Density-matrix conditions for the indenyl anion in the Hubbard model

The neutral parent is C₉H₇, with the SMILES [CH]1C=Cc2ccccc21. Its nine carbons, numbered in that order, have one π orbital each, and the 10 bonds are 1–2–…–9, 1–9 and 4–9. The Hamiltonian is H = −t Σ hᵢⱼ + U Σ nᵢ↑nᵢ↓, where hᵢⱼ = Σσ (c†ᵢσ cⱼσ + h.c.) hops along a bond. Here t = 1 and U = 2, so energies are in units of t.

We bound E₀, the lowest energy of this finite lattice model with 10 π electrons and any spin, by minimizing ⟨H⟩ under conditions that every two-electron density matrix obeys. The dual solutions are verified in interval arithmetic.

Bounds are rounded outwards (lower ones down, upper ones up). Gaps, gains and their percentages come from the printed numbers.

The Hückel levels are −2.323, −1.545, −1.194, −0.729, −0.295, 0.902, 1.295, 1.695 and 2.194, so 10 free electrons close a shell below a gap of 1.197. The best determinant found gives E₀ ≤ −6.5928 and a Lanczos vector of spin 0 over 15,876 determinants gives E₀ ≤ −7.1341, a correlation energy of 0.5413.

Averaged over spin rotations and the symmetry (1↔3, 4↔9, 5↔8, 6↔7), the one- and two-electron density matrices have 906 distinct entries, which fix ⟨H⟩ and are tied by ⟨Σnᵢ⟩ = 10 and ⟨c†c(Σnᵢ − 10)⟩ = 0. Condition D asks for ⟨A†A⟩ ≥ 0 for every combination A of products cc, which gives blocks of 45 singlet and 36 triplet pairs. Alone, it lets all 45 electron pairs take the ground state of two electrons with the one-body terms divided by 9. That energy is at least −0.4674 for a singlet and −0.4298 for a triplet, so E₀ ≥ 45×(−0.4674) = −21.0330. This puts 8.84 electrons in one orbital.

Q does the same for c†c†, and G for c†c less a constant, with 81 charge and 81 spin operators. T1 and T2 ask for ⟨A†A + AA†⟩ ≥ 0 with A made of ccc or of c†cc, in which three-electron terms cancel. Here their terms lie on at most two atoms or on one of the 13 connected triples. Symmetry splits the blocks further.

conditions | largest block | seconds | E₀ ≥ | gap/correlation energy
DQ | 25 | 1.7 | −8.242 | 205%
DG | 41 | 4.0 | −7.353 | 40%
DQG | 41 | 4.7 | −7.2469 | 21%
DQG + T1 | 49 | 5.1 | −7.2205 | 16%
DQG + T2 terms within a bond | 41 | 4.5 | −7.2469 | 21%
DQG + T2 terms on any two atoms | 113 | 6.1 | −7.2202 | 16%
DQG + T1 + T2 | 152 | 12 | −7.1781 | 8.1%

The optima found violate the missing conditions by these lowest eigenvalues, for A with a unit vector of coefficients over distinct products of spin orbitals.

optimum | Q (singlet, triplet) | G (charge, spin) | T1 (spin ½, 3/2) | T2 (spin ½, 3/2)
D | −3.6, −3.6 | −6.8, −35 | −3.3, −2.5 | −19, −18
DQ | imposed | −0.24, −0.24 | −0.075, −0.029 | −0.28, −0.22
DG | −0.064, −0.014 | imposed | −0.017, ≥ 0 | −0.035, −0.012
DQG | imposed | imposed | −0.0058, −0.0031 | −0.010, −0.0057
DQG + T1 | imposed | imposed | imposed | −0.0061, −0.0056

A most violated T2 operator at the DQG optimum has 5%, 74% and 21% of its weight on one, two and three atoms. Of the 0.0688 that T1 and T2 gain together, T1 alone brings 38% and T2 within bonds 0%. Taking one block out of DQG lowers its unrounded bound by 0.228 for G's spin block, 0.077 for G's charge block, 0.056 for Q's singlets, 0.034 for D's singlets and 0.018 for Q's triplets, and by under 0.001 for D's triplets. Some of the uncertified optimal moments compare with the symmetry-averaged trial state's as follows.

moment | DQ | DQG | all five | trial state
⟨n₁⟩ | 1.179 | 1.198 | 1.200 | 1.204
⟨n₂⟩ | 1.128 | 1.133 | 1.134 | 1.136
⟨n₄⟩ | 1.113 | 1.111 | 1.115 | 1.117
⟨n₅⟩ | 1.066 | 1.054 | 1.050 | 1.046
⟨n₆⟩ | 1.078 | 1.071 | 1.068 | 1.065
⟨n₁↑n₁↓⟩ | 0.218 | 0.291 | 0.300 | 0.308
⟨n₂↑n₂↓⟩ | 0.184 | 0.254 | 0.259 | 0.264
⟨n₄↑n₄↓⟩ | 0.175 | 0.241 | 0.257 | 0.265
⟨n₅↑n₅↓⟩ | 0.144 | 0.196 | 0.201 | 0.204
⟨n₆↑n₆↓⟩ | 0.150 | 0.210 | 0.215 | 0.217
⟨h₁₂⟩ | 1.231 | 1.247 | 1.250 | 1.258
⟨h₁₉⟩ | 1.111 | 1.113 | 1.125 | 1.129
⟨h₄₅⟩ | 1.010 | 1.036 | 1.040 | 1.036
⟨h₄₉⟩ | 0.857 | 0.906 | 0.916 | 0.917
⟨h₅₆⟩ | 1.351 | 1.347 | 1.367 | 1.384
⟨S₁·S₂⟩ | −0.420 | −0.228 | −0.220 | −0.217
⟨S₁·S₉⟩ | −0.346 | −0.175 | −0.174 | −0.169
⟨S₄·S₅⟩ | −0.293 | −0.164 | −0.155 | −0.147
⟨S₄·S₉⟩ | −0.193 | −0.114 | −0.108 | −0.104
natural occupation 4 | 1.937 | 1.944 | 1.950 | 1.954
natural occupation 5 | 1.937 | 1.916 | 1.925 | 1.932
natural occupation 6 | 0.118 | 0.114 | 0.091 | 0.073
natural occupation 7 | 0.064 | 0.069 | 0.059 | 0.055

As U varies, the first three rungs give these lower bounds.

U | best determinant | trial spin | E₀ ≤ | DQ | DG | DQG | last gap/correlation energy
−4 | −24.344 | 0 | −25.692 | −117.005 | −26.198 | −26.055 | 27%
1 | −9.380 | 0 | −9.516 | −9.940 | −9.568 | −9.544 | 21%
2 | −6.5928 | 0 | −7.1341 | −8.242 | −7.353 | −7.2469 | 21%
4 | −1.607 | 0 | −3.116 | −5.455 | −3.956 | −3.564 | 30%
8 | 4.482 | 0 | 2.904 | −0.762 | 0.540 | 1.814 | 69%
16 | 13.384 | 0 | 12.244 | 7.719 | 6.684 | 10.594 | 145%